Bound states of a network with eleven attractive vertices and one lead

The wires are BC, CE, CG, HI, JK, KM of length 1; AB, AD, EF, EG, FH, FJ, HJ, KL of length 2. A half-infinite lead starts at G. A continuous ψ has the energy ∫ψ′² + Σαψ(vertex)², with α = −2 at A, B, C, D, I, J, K and L; α = −1 at G, H and M; α = 0 at E and F. Count the levels λ = −κ² below the continuum, and bound them.

Bounds on λ and κ are rounded outwards (lower ones down, upper ones up), and for the supersolution κ coth κℓ is rounded down and κ/sinh κℓ up. Percentages and factors come from the printed bounds, and are rounded up.

For given vertex values, named after the vertices, the least energy is approached with ψ linear on the wires and nearly constant on the leads:

−A² − B²/2 + C² − 3D²/2 + 2E² + 3F²/2 + G²/2 + H² − I² + K²/2 − 3L²/2 − AB − AD − 2BC − 2CE − 2CG − EF − EG − FH − FJ − 2HI − HJ − 2JK − KL − 2KM
= −(3/2)(D + A/3)² − (5/6)(A + 3B/5)² − (1/5)(B + 5C)² − (I + H)² − (3/2)(L + K/3)² + 6(C − E/6 − G/6)² + (1/3)(G − 2E)² + (1/2)(E − F)² + (F − H/2 − J/2)² + (7/4)(H − 3J/7)² − (4/7)(J + 7K/4)² + (29/12)(K − 12M/29)² − (12/29)M².

With seven negative squares, there are exactly seven negative levels.

Cutting every wire at its midpoint lowers all levels, and forcing ψ = 0 at a vertex's neighbours raises the lowest. Either way, each attractive vertex is left at the centre of a star, whose κ solves one equation.

vertex | cut star | pinned star
A | κ[2 tanh(κ)] = 2, κ ≤ 1.2 | κ[2 coth(2κ)] = 2, κ ≥ 0.957
B | κ[tanh(κ/2) + tanh(κ)] = 2, κ ≤ 1.362 | κ[coth(κ) + coth(2κ)] = 2, κ ≥ 0.742
C | κ[3 tanh(κ/2)] = 2, κ ≤ 1.223 | unbound: Σ1/ℓ = 3 ≥ 2
D, L | κ[tanh(κ)] = 2, κ ≤ 2.066 | κ[coth(2κ)] = 2, κ ≥ 1.99
G | κ[1 + tanh(κ/2) + tanh(κ)] = 1, κ ≤ 0.562 | unbound: Σ1/ℓ = 3/2 ≥ 1
H | κ[tanh(κ/2) + 2 tanh(κ)] = 1, κ ≤ 0.67 | unbound: Σ1/ℓ = 2 ≥ 1
I | κ[tanh(κ/2)] = 2, κ ≤ 2.4 | κ[coth(κ)] = 2, κ ≥ 1.91
J | κ[tanh(κ/2) + 2 tanh(κ)] = 2, κ ≤ 1.005 | unbound: Σ1/ℓ = 2 ≥ 2
K | κ[2 tanh(κ/2) + tanh(κ)] = 2, κ ≤ 1.107 | unbound: Σ1/ℓ = 5/2 ≥ 2
M | κ[tanh(κ/2)] = 1, κ ≤ 1.544 | unbound: Σ1/ℓ = 1 ≥ 1

So −5.76 ≤ λ₁ ≤ −3.96.

For given vertex values, the least energy plus κ²∫ψ² is a quadratic form. Its matrix Q has the diagonal α + κ×(leads) + Σκ coth κℓ and the off-diagonals −κ/sinh κℓ. At κ = 2.01, (κ coth κℓ, κ/sinh κℓ) is (2.083, 0.549) for ℓ = 1; (2.011, 0.073) for ℓ = 2. Rounded down and applied to (1, 1, 1, 20, 1, 1, 1, 1, 7, 1, 1, 7, 1), Q gives

A: 2.022×1 − 0.073×(1 + 20) = 0.489
B: 2.094×1 − 0.073×1 − 0.549×1 = 1.472
C: 4.249×1 − 0.549×(1 + 1 + 1) = 2.602
D: 0.011×20 − 0.073×1 = 0.147
E: 6.105×1 − 0.549×1 − 0.073×(1 + 1) = 5.41
F: 6.033×1 − 0.073×(1 + 1 + 1) = 5.814
G: 5.104×1 − 0.549×1 − 0.073×1 = 4.482
H: 5.105×1 − 0.073×(1 + 1) − 0.549×7 = 1.116
I: 0.083×7 − 0.549×1 = 0.032
J: 4.105×1 − 0.073×(1 + 1) − 0.549×1 = 3.41
K: 4.177×1 − 0.549×(1 + 1) − 0.073×7 = 2.568
L: 0.011×7 − 0.073×1 = 0.004
M: 1.083×1 − 0.549×1 = 0.534

Such a positive vector with no negative row (a supersolution) makes Q positive semidefinite, so λ₁ ≥ −4.0401. In general Q has one negative pivot for each level below −κ². Take the pivots from A to M.

At κ = 2.002 they are 2.01, 2.08, 4.08, 0.00067, 6.01, 6.01, 5.00, 5.08, 0.017, 4.08, 4.08, 0.0020, 0.954, and at 2.001 the negative one is D's −0.00034, so −4.0081 ≤ λ₁ ≤ −4.0040.
At κ = 2.001 they are 2.00, 2.08, 4.08, −0.00034, 6.01, 6.01, 5.00, 5.08, 0.016, 4.07, 4.08, 0.0010, 0.906, and at 2 the negative ones are D's −0.0013 and M's −3.0, so −4.0041 ≤ λ₂ ≤ −4.0000.
At κ = 1.986 they are 1.97, 2.05, 4.04, −0.015, 5.96, 5.96, 4.96, 5.04, 0.00096, 3.96, 4.03, −0.014, 0.993, and at 1.985 the negative ones are D's −0.016, I's −2.6×10⁻⁵ and L's −0.015, so −3.9442 ≤ λ₃ ≤ −3.9402.
At κ = 1.142 they are 0.332, 0.400, 0.558, −1.27, 2.74, 3.48, 1.17, 2.72, −0.841, 1.70, 1.58, −0.869, 0.0010, and at 1.141 the negative ones are D's −1.3, I's −0.84, L's −0.87 and M's −0.00063, so −1.3042 ≤ λ₄ ≤ −1.3018.
At κ = 1.128 they are 0.306, 0.358, 0.320, −1.69, 2.31, 3.43, 0.132, 2.68, −0.856, 1.66, 1.54, −0.884, −0.023, and at 1.127 the negative ones are D's −1.8, G's −0.0060, I's −0.85, L's −0.89 and M's −0.023, so −1.2724 ≤ λ₅ ≤ −1.2701.
At κ = 0.823 they are −0.227, 0.582, 0.270, −3.04, 1.99, 2.60, 0.0067, 1.83, −1.22, 0.746, 0.244, −1.56, −2.13, and at 0.822 the negative ones are A's −0.23, D's −3.1, G's −0.037, I's −1.2, L's −1.4 and M's −1.2, so −0.6774 ≤ λ₆ ≤ −0.6756.
At κ = 0.38 they are −0.814, −0.105, 10.2, −1.08, 2.19, 1.68, 0.852, 1.11, −1.81, −0.049, 20.0, −1.42, 0.00031, and at 0.379 the negative ones are A's −0.82, B's −0.11, D's −1.1, I's −1.8, J's −0.051, L's −1.4 and M's −0.0016, so −0.14440 ≤ λ₇ ≤ −0.14364.

Against those upper bounds, κ² of the deepest cut stars overstates the binding energies by at most 44%, 6.8%, 8.4%, 84%, 47%, a factor of 2.3 and a factor of 11, and the supersolution, with κ set just above the numerical ground state's, overstates the first by at most 0.91%.

With R the inverse of the zero-energy form's matrix, changing one α by −1/Rᵥᵥ makes that form singular, and a level passes through zero.

vertex | α | Rᵥᵥ | the count becomes
A | −2 | 69/16 | 8 for α < −154/69 ≈ −2.23
B | −2 | 245/16 | 8 for α < −506/245 ≈ −2.07
C | −2 | 13/16 | 8 for α < −42/13 ≈ −3.23
D | −2 | −3/16 | 6 for α ≥ 10/3
E | 0 | 9/4 | 8 for α < −4/9 ≈ −0.444
F | 0 | 1/4 | 8 for α < −4
G | −1 | 12 | 8 for α < −13/12 ≈ −1.08
H | −1 | 1/4 | 8 for α < −5
I | −2 | −3/4 | 6 for α ≥ −2/3
J | −2 | −7/4 | 6 for α ≥ −10/7 ≈ −1.43
K | −2 | 0 | 7 for every α
L | −2 | −2/3 | 6 for α ≥ −1/2
M | −1 | −29/12 | 6 for α ≥ −17/29 ≈ −0.586